NO¹⁴⁺ at a bond length of 0.1: a moment bootstrap for the energy, and which identities to add

An electron moves around two fixed nuclei on the z axis: A, of charge 8, at z = −0.05, and B, of charge 7, at z = 0.05. Its distances are a from A and b from B. E is the ground-state energy. In atomic units, without the constant Coulomb energy between A and B,
  H = −∇²/2 + V, with V = −8/a − 7/b.
A large variational calculation gives E ≈ −89.1145 (computed), and the continuum starts at 0. The task is to prove a lower bound without a basis set.

Use the prolate spheroidal coordinates λ = 10(a + b) and μ = 10(a − b), and let p = λ² − μ², so that λ ≥ 1, −1 ≤ μ ≤ 1 and V = 20μ/p − 300λ/p. The lowest state is unique and has no nodes, so it is a function of λ and μ. With Δ = ∇²,
  |∇λ|² = 400(λ² − 1)/p, |∇μ|² = 400(1 − μ²)/p, ∇λ·∇μ = 0, Δλ = 800λ/p, Δμ = −800μ/p.

Let ψ be the lowest state, ⟨X⟩ the mean of X with weight |ψ|², and g = ∇ ln ψ. For any function f, ⟨f(H − E)⟩ = 0, which after integrating by parts reads
  ⟨f|g|²/2 + f(V − E) − Δf/4⟩ = 0.
For any vector field Y, integrating by parts gives
  ⟨Y·g + div Y/2⟩ = 0,
where div(h∇v) = ∇h·∇v + hΔv. Here Y and ∇f must stay bounded near the charges, have no jumps, and grow at most like a power, so that no boundary term is left. The bootstrap keeps a few of these identities, forgets that they come from a wave function, and allows any probability distribution of the configuration and of g that satisfies them. The bound is the lowest energy of any allowed distribution. An identity that this distribution already satisfies can't improve it alone. One that it violates may not either, if other distributions tie with it. To prove a bound, add the identities with multipliers, so that f and Y become sums. Completing the square in g gives
  ⟨f(V − E) − Δf/4 + div Y/2 − |Y|²/(2f)⟩ ≤ 0, provided that f ≥ 0.
So if the function in these brackets is nowhere negative with E₀ in place of E, then (E − E₀)⟨f⟩ ≥ 0, and E ≥ E₀. “Proved” means that this was verified rigorously for all configurations by Bernstein subdivision. Proved bounds are rounded down, and the gaps and their percentages come from the bounds and E as printed. Limits are for ε → 0⁺, and a vanishing probability can still add to a mean that is large there. The distributions are rounded, so they meet even the kept identities only to within about 3% of their terms.

Each round scans a list of 28 simple identities for single additions, taking each f with its matching Y. It also looks for groups, by adding all the identities up to some degree and, if they gain, dropping the least useful in turn. It sets aside additions that gain too little, are numerically doubtful, or would bring more than 6 new identities or 17 in all. Of the rest it keeps the one with the largest estimate of ln(old gap/new gap)/(n + 1), even if another has a better bound. Here n is the number of identities added, and the gap is to the computed E. Any other additions shown are picked afterwards, and only if their bounds are worse and don't nearly tie. The tests on the distributions also come afterwards, and play no part in the choice.

Start with (1) and (2):
  (1) f = 1: ⟨|g|²⟩/2 + 20⟨μ/p⟩ − 300⟨λ/p⟩ − E = 0.
  (2) Y = ∇λ: ⟨∇λ·g⟩ + 400⟨λ/p⟩ = 0.
With f = 1 and Y = 0.8∇λ, E ≥ −128 is proved, which leaves a gap of 39 to the computed E.
The allowed distribution with the lowest energy is about this one (computed), which no wave function has:
  probability 1 at λ = 1/ε + 1, μ = 0 (far away, in the midplane), with g = −0.8∇λ
  probability 1.6ε at λ = 1, μ = ε − 1 (at A), with g = −0.8∇λ

Round 1. Some of the candidate identities, tested on this distribution with E = −128:
  (3) Y = ∇μ: ⟨∇μ·g⟩ − 400⟨μ/p⟩ = 0.
    Here the left side is 0 + 320 ≈ 320.
  (4) f = λ: ⟨λ|g|²⟩/2 − 200⟨λ/p⟩ − 300⟨λ²/p⟩ + 20⟨λμ/p⟩ − E⟨λ⟩ = 0.
    Here the left side tends to +∞.
  (5) Y = λ∇λ: ⟨λ∇λ·g⟩ + 600⟨λ²/p⟩ − 200⟨1/p⟩ = 0.
    Here the left side tends to −∞.
  (6) Y = μ∇μ: ⟨μ∇μ·g⟩ + 200⟨1/p⟩ − 600⟨μ²/p⟩ = 0.
    Here the left side is 0 + 160 − 480 ≈ −320.
  (7) Y = μ∇λ: ⟨μ∇λ·g⟩ + 400⟨λμ/p⟩ = 0.
    Here the left side is 0 − 320 ≈ −320.
Adding identities to those kept so far would give (computed):
  (3): E ≥ −112
  (4) and (5): E ≥ −122
  (6): E ≥ −95
  (7): no gain (meaning under about 1% of what is left to gain)
Keep (6). With f = 1 and Y = 0.65∇λ − 0.19μ∇μ, E ≥ −94.6 is proved, which leaves a gap of 5.5.
The allowed distribution with the lowest energy is about this one (computed), which no wave function has:
  probability 1 at λ = 2.03, μ = −0.6 (0.072 from A), with g = −0.65∇λ − 0.11∇μ

Round 2. Some of the candidate identities, tested on this distribution with E = −94.6:
  (8) Y = λ∇μ: ⟨λ∇μ·g⟩ − 400⟨λμ/p⟩ = 0.
    Here the left side is −15 + 130 ≈ 115.
  (3) as above.
    Here the left side is −7.5 + 63.8 ≈ 56.3.
Adding identities to those kept so far would give (computed):
  (8): E ≥ −91.7
  (3): E ≥ −91.6
Keep (3). With f = 1 and Y = 0.63∇λ + (0.055 − 0.154μ)∇μ, E ≥ −91.6 is proved, which leaves a gap of 2.5.

Round 3. Some of the candidate identities:
  (9) Y = μ²∇μ: ⟨μ²∇μ·g⟩ + 400⟨μ/p⟩ − 800⟨μ³/p⟩ = 0.
  (10) f = λ²: ⟨λ²|g|²⟩/2 + 200⟨1/p⟩ − 600⟨λ²/p⟩ − 300⟨λ³/p⟩ + 20⟨λ²μ/p⟩ − E⟨λ²⟩ = 0.
Adding identities to those kept so far would give (computed):
  (9): E ≥ −91.49
  (7): no gain
  (5) and (10): E ≥ −89.74
  (4) and (5): E ≥ −91.26
Keep (5) and (10). Leaving one of them out would give, for example (computed):
  (10) alone: no gain
With f = 1 + 0.004λ² and Y = (0.5908 + 0.027λ)∇λ + (0.056 − 0.1533μ)∇μ, E ≥ −89.76 is proved, which leaves a gap of 0.65.

Round 4. Some of the candidate identities:
  (11) f = μ²: ⟨μ²|g|²⟩/2 − 200⟨1/p⟩ + 600⟨μ²/p⟩ − 300⟨λμ²/p⟩ + 20⟨μ³/p⟩ − E⟨μ²⟩ = 0.
  (12) Y = μ²∇λ: ⟨μ²∇λ·g⟩ + 400⟨λμ²/p⟩ = 0.
  (13) Y = λ²∇λ: ⟨λ²∇λ·g⟩ + 800⟨λ³/p⟩ − 400⟨λ/p⟩ = 0.
  (14) Y = λμ∇μ: ⟨λμ∇μ·g⟩ + 200⟨λ/p⟩ − 600⟨λμ²/p⟩ = 0.
Adding identities to those kept so far would give (computed):
  (9), (11) and (12): E ≥ −89.54
  (13): E ≥ −89.71
  (14): E ≥ −89.71
  (7): E ≥ −89.73
  (8): E ≥ −89.73
Keep (9), (11) and (12). Leaving one of them out would give, for example (computed):
  (9) and (11) alone: E ≥ −89.62
  (11) and (12) alone: E ≥ −89.65
With f = 1 + 0.004λ² + 0.03μ² and Y = (0.5909 + 0.027λ + 0.017μ²)∇λ + (0.0545 − 0.1236μ − 0.0025μ²)∇μ, E ≥ −89.55 is proved, which leaves a gap of 0.44.
The allowed distribution with the lowest energy is left out, because once rounded it would make an addition that gains look useless.

Round 5. Some of the candidate identities:
  (15) f = λ³: ⟨λ³|g|²⟩/2 + 600⟨λ/p⟩ − 1200⟨λ³/p⟩ − 300⟨λ⁴/p⟩ + 20⟨λ³μ/p⟩ − E⟨λ³⟩ = 0.
  (16) Y = λ³∇λ: ⟨λ³∇λ·g⟩ + 1000⟨λ⁴/p⟩ − 600⟨λ²/p⟩ = 0.
  (17) f = μ: ⟨μ|g|²⟩/2 + 200⟨μ/p⟩ − 300⟨λμ/p⟩ + 20⟨μ²/p⟩ − E⟨μ⟩ = 0.
Adding identities to those kept so far would give (computed):
  (4), (13), (15) and (16): E ≥ −89.40
  (14): no gain
  (8): E ≥ −89.52
  (7) and (17): E ≥ −89.52
  (4): E ≥ −89.53
Keep (4), (13), (15) and (16). Leaving one of them out would give, for example (computed):
  (4), (15) and (16) alone: E ≥ −89.53
  (4), (13) and (15) alone: E ≥ −89.52
With f = 1 + 0.19λ − 0.069λ² + 0.0306μ² + 0.00748λ³ and Y = (0.6714 + 0.0855λ − 0.038λ² + 0.02μ² + 0.005λ³)∇λ + (0.0625 − 0.1442μ − 0.003μ²)∇μ, E ≥ −89.42 is proved, which leaves a gap of 0.31.
One more round was tried, but did not end in a better proved bound.

With 13 identities, the gap is 0.79% of the first one, and 0.34% of the binding energy.